Onsager's bound for 22 line charges in a round harmonic trap

22 classical line charges (or point vortices) move in a plane: 12 of kind A (charge q = 1, stiffness s = 1) and 10 of kind B (charge q = 2, stiffness s = 3). A pair at distance r has the energy −qq′ ln r, and the trap gives each particle qsρ²/2, where ρ is its distance from the centre. Enclose the lowest energy E₀.

Bounds are rounded outwards (lower ones down, upper ones up). Percentage gaps come from the printed bounds.

Onsager's idea is to smear each charge over a disc of radius a. By Newton's theorem that can only lower the repulsions, and it adds the self-energy q²(1/8 − ½ ln a). The result is a charged fluid, whose energy is convex in its density, so it can't lie below the fluid's equilibrium.

The fluid. A layer that encloses the charge y balances at ρ² = y/s, and adds (y/2)(1 − ln(y/s)) per unit charge, whose integral is y²(3/8 − ¼ ln(y/s)). Stiffer kinds lie inside, with empty gaps between them.
kind | y | ρ | energy
B | 0 to 20 | 0 to 2.582 | −39.712
A | 20 to 32 | 4.472 to 5.657 | −353.655
The total is −393.367.

Smearing also raises a particle's trap energy by (1/4)qsa². The two costs are least at a² = q/s, when the disc has the fluid's density, and then total q²(3/8 − ½ ln a). The table uses the unrounded a.
kind | a | cost each | cost in all
A | 1 | 0.375 | 4.500
B | 0.8165 | 1.90547 | 19.055
Subtracting 23.555 gives E₀ ≥ −416.93.

The best of 300 numerical descents gives −416.93 ≤ E₀ ≤ −415.72. Its particles lie at these ρ:
kind | fluid | crystal | 2a | median distance to the nearest particle of any kind
A | 4.47–5.66 | 12 at 5.04–5.06 | 2.00 | 2.59
B | 0.00–2.58 | 2 at 0.61, 8 at 1.85–1.97 | 1.63 | 1.35

Overlapping discs account for 6.2% of the gap (uncertified, from unrounded values): 13 BB pairs within 1.63, the closest at 1.23. The rest is the smeared crystal's energy above the fluid's. Relative to Σq² = 52, the gap is 2.3%. Other shapes, each at its best size, do no better:
smearing | lower bound | gap
hollow rings | −419.44 | 7.2%
Gaussian clouds | −417.93 | 4.3%
discs of one radius, 0.85 | −417.10 | 2.7%